The third [3,1]D level of four electrons on a many-valley donor of charge 18, by projecting the repulsion

In an isotropic effective-mass model, four electrons with spin and valley labels are bound to a fixed charge Z = 18. In the continuum and in effective hartree, H = Σᵢ(pᵢ²/2 − 18/rᵢ) + Σᵢ<ⱼ 1/rᵢⱼ. The sector [3,1]D has an orbital function of Young symmetry [3,1] (three electrons can share an orbital, but not four), L = 2 and even parity, with multiplets at E₁ ≤ E₂ ≤ …. Enclose E₃.

Bounds and ranges are rounded outwards (lower ends down, upper ends up), with the blocks' levels rounded down. The shares kept and each step's gap come from the printed numbers.

Without repulsion the orbitals lie at −162/n², and [3,1]D begins with 1s³3d at −504; 1s³4d at −496.125; 1s³5d at −492.48; 1s³6d at −490.5. So E₃ ≥ −492.48. As Z → ∞ the third level becomes 1s³5d. The hydrogenic Slater integrals of 1s³5d, in units of Z, are F⁰ = 5/8 for 1s²; F⁰ = 402821/10077696, G² = 99875/272097792 for 1s5d.

For a projector P on pair functions, Cauchy–Schwarz gives 1/r₁₂ ≥ P(P r₁₂ P)⁻¹P (Bazley). With a single function this replaces ⟨1/r₁₂⟩ by 1/⟨r₁₂⟩. At Z = 18 the six pairs of 1s³5d [3,1]D are:
pair | number | ⟨1/r₁₂⟩ | ⟨r₁₂⟩ | share kept
1s² [2]S | 3 | F⁰ = 11.25 | 0.1215 | 73%
1s5d [1,1]D | 2 | F⁰ − G²/5 = 0.7182 | 1.919 | 73%
1s5d [2]D | 1 | F⁰ + G²/5 = 0.7208 | 1.919 | 72%
Summed over pairs, that keeps 26.3 of a repulsion of 35.9.

Let P cover all pairs from 1s, 3d–5d, so that an electron outside this set feels no repulsion. Lower all omitted orbitals of each l to the first of them, written for instance ≥6d (Fox). This comparison Hamiltonian splits into blocks. The inner block, with all four in the set, has 255 states, starting at −474.054, −468.537 and −465.956. The others have infinitely degenerate levels. Here are the lowest few, one for each symmetry of the core, which is named by its largest component:
1s³ [3]S + ≥6d: −461.315 − 162/36 ≥ −465.815
1s² [2]S + ≥2p, ≥2p: −315.772 − 162/4 − 162/4 ≥ −396.772
No such block undercuts −465.956, so E₃ ≥ −465.956.

Next we add hydrogenic shells or compact orbitals r^(l+j) exp(−36r), j = 0, 1, …, whose one-electron levels are also replaced by lower bounds. Compact (1,1) means one s and one p in all. At each step E₃ lies above the lesser of the two block columns, and below full CI in the same orbitals, all verified in interval arithmetic. Gaps are relative to 35.016, the best CI energy's rise above −492.48, and times leave out the integrals and the other moves.
step | added | states | inner block's third level | lowest other block | CI | gap | seconds | other moves tried, and their gaps
1 | 1s, 3d–5d | 255 | −465.956 | [3]S + ≥6d at −465.815 | −455.986 | 28% | 0.2 | –
2 | compact (1,1) | 467 | −460.274 | [3]S + ≥6d at −460.132 | −456.299 | 11% | 0.1 | 6d: 27%
3 | compact (2,2,1) | 1968 | −458.883 | [3]S + ≥6d at −458.741 | −456.652 | 6.4% | 0.3 | 6d: 9.4%
4 | 6d | 3603 | −458.865 | [3]S + ≥7d at −457.548 | −457.321 | 4.4% | 0.4 | compact (3,3,2,1): 4.9%; 4f: 6.4%
5 | compact (3,3,2,1) | 12709 | −458.456 | [3]S + ≥7d at −457.145 | −457.431 | 2.9% | 1.4 | 7d: 4.3%; 4f: 4.4%
6 | compact (5,4,3,2) | 37839 | −458.267 | [3]S + ≥7d at −456.965 | −457.464 | 2.3% | 5.4 | 7d: 2.8%; 4f: 2.9%
Thus −458.267 ≤ E₃ ≤ −457.464, from step 6.

These diagnostics are uncertified, and use unrounded values. The last CI state's repulsion of 33.9 comes mainly from the pair symmetries below. The fourth column is the share that the projection misses in each step's own CI state. The last is how far the third inner level, whichever state that then is, falls if this symmetry's repulsion is dropped.
symmetry | pairs | repulsion | missed at steps 1–6 | fall
[2]S | 3.00 | 32.1 | 27%, 6.7%, 3.3%, 3.3%, 2.4%, 1.9% | 32.3
[1,1]D | 2.00 | 1.19 | 28%, 28%, 26%, 7.2%, 5.6%, 4.0% | 1.24
[2]D | 1.00 | 0.597 | 29%, 29%, 26%, 7.4%, 5.7%, 4.0% | 0.624
In all 0.67 is missed, 89% of it in [2]S pairs, against a last gap of 0.803. Traces aside, the CI state (in brackets, the inner block's) has 3.000 (3.000) s and 1.000 (1.000) d electrons, and in unscreened orbitals it includes 62% (82%) 1s³5d, 30% (12%) 1s³6d, 6.2% (5.1%) 1s³4d and 0.86% (0.56%) 1s³3d.

The [3,1]D continuum starts at the lowest [3]S level of three electrons, which a separate calculation puts in [−453.06, −453.05]. So E₃ is bound by 4.40 to 5.22. Step 6's other eigenvalues put E₁ in [−466.309, −465.508] and E₂ in [−460.817, −460.015]. With the inner block's next level in place of its third, the lower bound on E₄ first clears −457.464 at step 5, with −457.145, and reaches −456.965 at step 6, which proves E₄ − E₃ ≥ 0.499.

Beyond first order, Δ = E₃ + (38/25)Z² − 1.99484Z lies in [−1.695, −0.891]. Projection and CI at other charges give:
Z = 6 (1s, 3d–7d + 14 compact): E₃ in [−43.989, −43.723], Δ in [−1.239, −0.972]
Z = 10 (1s, 3d–7d + 14 compact): E₃ in [−133.349, −133.020], Δ in [−1.298, −0.968]